A nonomino in the magnetic field B = 2

· ■ · · ·
· ■ · ■ ·
■ ■ ■ ■ ■
· · ■ · ·

These unit squares have the origin at the picture's lower left corner. Bound the lowest eigenvalue λ₁ of the continuum (−i∇ − A)², with curl A = B and hard walls.

Bounds, including that on |A|, are rounded outwards (lower ones down, upper ones up). Percentages come from the printed bounds.

The flux is 2×9/2π = 2.86 quanta. Take A = B(−0.1x − 0.6y + 1.4, 0.4x + 0.1y − 1).

hull corner | A/B | squared
(0, 1) | (0.8, −0.9) | 1.45
(2, 0) | (1.2, −0.2) | 1.48
(3, 0) | (1.1, 0.2) | 1.25
(5, 1) | (0.3, 1.1) | 1.3
(5, 2) | (−0.3, 1.2) | 1.53
(4, 3) | (−0.8, 0.9) | 1.45
(2, 4) | (−1.2, 0.2) | 1.48
(1, 4) | (−1.1, −0.2) | 1.25
(0, 2) | (0.2, −0.8) | 0.68

So |A| ≤ 1.24B, and by the triangle inequality no √λₙ moves faster than 1.24 per unit of B. If the bound so carried for level n exceeds Ritz value n − 1, Lehmann–Goerisch restores tight lower bounds below n. Each step thus spends at least one level. At B = 0, where Lehmann–Goerisch starts the chain from Liu's bound on a higher level, 7.0020 ≤ λ₁ ≤ 7.0040. Each row carries one bound to the next field, checks it against the Ritz value below it, and encloses λ₁ there.

at the old B | new B | carried bound | Ritz | λ₁
λ₂₃ ≥ 45.59 | 0.02 | (√45.59 − 0.0248)² ≥ 45.25 | λ₂₂ ≤ 44.44 | 7.001 to 7.004
λ₂₂ ≥ 43.90 | 0.04 | (√43.90 − 0.0248)² ≥ 43.57 | λ₂₁ ≤ 42.98 | 7.001 to 7.005
λ₁₉ ≥ 41.43 | 0.06 | (√41.43 − 0.0248)² ≥ 41.11 | λ₁₈ ≤ 39.89 | 7.001 to 7.005
λ₁₈ ≥ 39.58 | 0.08 | (√39.58 − 0.0248)² ≥ 39.26 | λ₁₇ ≤ 38.78 | 7.001 to 7.005
λ₁₇ ≥ 37.94 | 0.2 | (√37.94 − 0.1488)² ≥ 36.12 | λ₁₆ ≤ 35.51 | 7.003 to 7.006
λ₁₆ ≥ 35.22 | 0.26 | (√35.22 − 0.0744)² ≥ 34.34 | λ₁₅ ≤ 33.66 | 7.004 to 7.008
λ₁₅ ≥ 33.42 | 0.44 | (√33.42 − 0.2232)² ≥ 30.88 | λ₁₄ ≤ 30.56 | 7.009 to 7.013
λ₁₄ ≥ 30.31 | 0.48 | (√30.31 − 0.0496)² ≥ 29.76 | λ₁₃ ≤ 29.37 | 7.011 to 7.015
λ₁₃ ≥ 29.18 | 0.62 | (√29.18 − 0.1736)² ≥ 27.33 | λ₁₂ ≤ 26.83 | 7.018 to 7.022
λ₁₂ ≥ 26.69 | 0.66 | (√26.69 − 0.0496)² ≥ 26.17 | λ₁₁ ≤ 25.98 | 7.020 to 7.024
λ₁₁ ≥ 25.78 | 0.9 | (√25.78 − 0.2976)² ≥ 22.84 | λ₁₀ ≤ 22.55 | 7.037 to 7.041
λ₁₀ ≥ 22.39 | 1.12 | (√22.39 − 0.2728)² ≥ 19.88 | λ₉ ≤ 19.74 | 7.057 to 7.061
λ₉ ≥ 19.71 | 1.3 | (√19.71 − 0.2232)² ≥ 17.77 | λ₈ ≤ 17.51 | 7.076 to 7.081
λ₈ ≥ 17.45 | 1.36 | (√17.45 − 0.0744)² ≥ 16.83 | λ₇ ≤ 16.61 | 7.083 to 7.088
λ₇ ≥ 16.56 | 1.48 | (√16.56 − 0.1488)² ≥ 15.37 | λ₆ ≤ 15.22 | 7.098 to 7.104
λ₅ ≥ 14.70 | 1.72 | (√14.70 − 0.2976)² ≥ 12.50 | λ₄ ≤ 12.29 | 7.132 to 7.138
λ₄ ≥ 12.26 | 1.92 | (√12.26 − 0.248)² ≥ 10.58 | λ₃ ≤ 10.29 | 7.163 to 7.171
λ₃ ≥ 10.21 | 2 | (√10.21 − 0.0992)² ≥ 9.585 | λ₂ ≤ 8.430 | 7.1759 to 7.1846

After 18 steps with 2141 quintic functions (11 s), 7.1759 ≤ λ₁ ≤ 7.1846, a width of 4.8% of the magnetic shift, which is about 7.1846 − 7.0020 = 0.1826. Also 8.413 ≤ λ₂ ≤ 8.430. The Landau bound λ₁ ≥ B reaches 28% of λ₁, and the diamagnetic bound, which is the field-free 7.0020, reaches 97%. Uncertified, the field-free state has the position covariance C ≈ [0.601, −0.013; −0.013, 0.123], so its shift B² det C/tr C ≈ 0.407 in the best linear gauge is 2.23 times the true one.